The saturation field of the Kondo lattice model on the three-leg ladder

Spin-½ electrons move on an infinite one-dimensional lattice with sites A, B and C in each cell. Each site i also has a localized spin ½, labelled i′. Each cell's bonds, with the far end's cell offset in brackets, are of three types:
  α (legs): A–A(1), C–C(1), with t = 1
  β (legs): B–B(1), with t = 1
  γ (rungs): A–B, B–C, with t = 0.5
Coordination numbers are 3 for A and C, and 4 for B.

  H = −Σ_bonds t T_ij + Σ_sites J_K S_i·S_i′,

with T_ij = Σ_σ (c†_iσ c_jσ + h.c.) and S_i the spin at i. Here J_K = −2. There is n = 1 electron per site. A field adds −ω times the total Sᶻ. What is the least ω = ω_c at which the state with all spins up is a ground state?

Bounds are rounded outwards (lower ones down, upper ones up), and Lanczos's values of Δ up. Percentages come from the printed bounds.

A lower bound on ω_c. The polarized state cannot hop, and is an eigenstate of H with energy −0.5 per site. If one flipped spin changes H by Δ, a dilute gas of them wins for ω < −Δ. Apply −S⁻_A + 2 S⁻_B − S⁻_C, summed over the cells R with phase exp(ikR) at k = π. Lanczos's recursion from this state has the diagonal elements 1, 1, 1, 1, 1 and squared couplings 10.5, 323/42, 66643/6783, ≈6.3284. Numbers marked ≈ are rounded from exact fractions, which the later steps use. Two vectors give Δ = 1 − √(0 + 10.5) ≤ −2.2403, and further ones −3.2650, −3.8635 and −4.0915.
A larger basis has every configuration, up to translation, that H reaches in a few steps from a flip within one site. With 158 of them, the lowest Δ is about −0.680 at k = 0, −1.458 at π/6, −2.397 at π/3, −3.209 at π/2, −3.834 at 2π/3, −4.226 at 5π/6 and −4.360 at π. At k = π the proved bounds are:
steps | configurations | ω_c is at least
1 | 16 | 2.2403
2 | 32 | 3.4024
3 | 50 | 3.8985
4 | 68 | 4.1189
6 | 104 | 4.2861
9 | 158 | 4.3603
12 | 212 | 4.3856
The flip can also fall apart. A hole at k = π changes H by at most −2.2071, and a distant down electron at k = 0 by at most −2.2071, so ω_c ≥ 4.4142, which is better.

An upper bound. Spread the terms of one cell of H − ωSᶻ over equivalent places in a cluster operator h, or in several (I, II, …). The whole is then a positive sum of symmetric copies of these, so if all spins up is lowest in each, it is an exact ground state. The table has the least ω for which this was proved, with each type of term's total shared equally and with the shares optimized. In equal sharing, each of several clusters counts once for every symmetric copy that it has per cell. The equivalent sites are A ~ C. Sites are named by position, so B1 is site B of cell 1.
row | sites | bonds | equal weights | optimized | excess over 4.4142 | seconds
(a) | B0 B1; A0 A1; A0 B0 | 1β; 1α; 1γ | 7.063 | 4.493 | 1.8% | 0.2
(b) | A0 B0 A1; B0 B1 B2 | 1α 1γ; 2β | 8.938 | 4.469 | 1.2% | 0.4
(c) | A0 B0 A1; A0 B0 B1 | 1α 1γ; 1β 1γ | 5.437 | 4.472 | 1.3% | 0.6
(d) | A0 B0 A1 B1 | 1α 1β 2γ | 4.462 | 4.462 | 1.1% | 0.4

Row (a), with sites numbered from 1 as listed, has bonds β 12 in I, α 12 in II and γ 12 in III. At ω = 4.5, take
  h on I = −T_12 − 2(S_1·S_1′ + S_2·S_2′)/2 − 3.096(Sᶻ_1 + Sᶻ_2)/2 − 4.496(Sᶻ_1′ + Sᶻ_2′)/2.
  h on II = −2 T_12 − 8.011(Sᶻ_1 + Sᶻ_2)/2 − 0.011(Sᶻ_1′ + Sᶻ_2′)/2.
  h on III = −T_12 − 4 S_1·S_1′ − 0.989 Sᶻ_1 − 8.989 Sᶻ_1′ − 1.404 Sᶻ_2 − 0.004 Sᶻ_2′.
All spins up has −4.296, −4.011 and −6.693. With Sᶻ lower by ½, 1, 3/2, … the lowest levels exceed that by about 0.02, 0.002, 1.86, 2.17, 3.94, 4.45, 6.07, 7.59 on I; 0.003, 0.006, 0.008, 0.01, 0.01, 0.02, 4.02, 8.02 on II; 0.02, 0.004, 0.03, 0.008, 2.07, 3.91, 10.12, 11.39 on III. So ω_c ≤ 4.5. The table's 4.493 has a separate certificate, not shown, with less rounded coefficients.

Row (b) has bonds α 13, γ 12 in I and β 12 23 in II. At ω = 4.47, take
  h on I = −2 T_13 − T_12 − 2.376 S_1·S_1′ − 1.624 S_3·S_3′ − 5.699 Sᶻ_1 − 3.241 Sᶻ_3 − 5.272 Sᶻ_1′ − 3.668 Sᶻ_3′ − 1.407 Sᶻ_2 − 0.001 Sᶻ_2′.
  h on II = −(T_12 + T_23)/2 − 0.819(S_1·S_1′ + S_3·S_3′)/2 − 1.181 S_2·S_2′ − 1.601(Sᶻ_1 + Sᶻ_3)/2 − 1.462 Sᶻ_2 − 1.842(Sᶻ_1′ + Sᶻ_3′)/2 − 2.627 Sᶻ_2′.
All spins up has −10.644 and −4.266. The levels exceed that by about 0.01, 0.0009, 0.01, 0.002, 1.12, 2.18, 4.73, 5.58, 10.18, 11.14, 15.29, 19.29 on I; 0.01, 0.0003, 0.48, 0.85, 1.36, 1.71, 2.27, 2.57, 3.99, 5.05, 6.45, 7.53 on II. So ω_c ≤ 4.47. The table's 4.469 has a separate certificate.

Result: 4.4142 ≤ ω_c ≤ 4.462. So no larger complex can lie more than 0.0478 per flip below the best of the trial states. The upper bound comes from row (d), by a separate certificate that is not shown.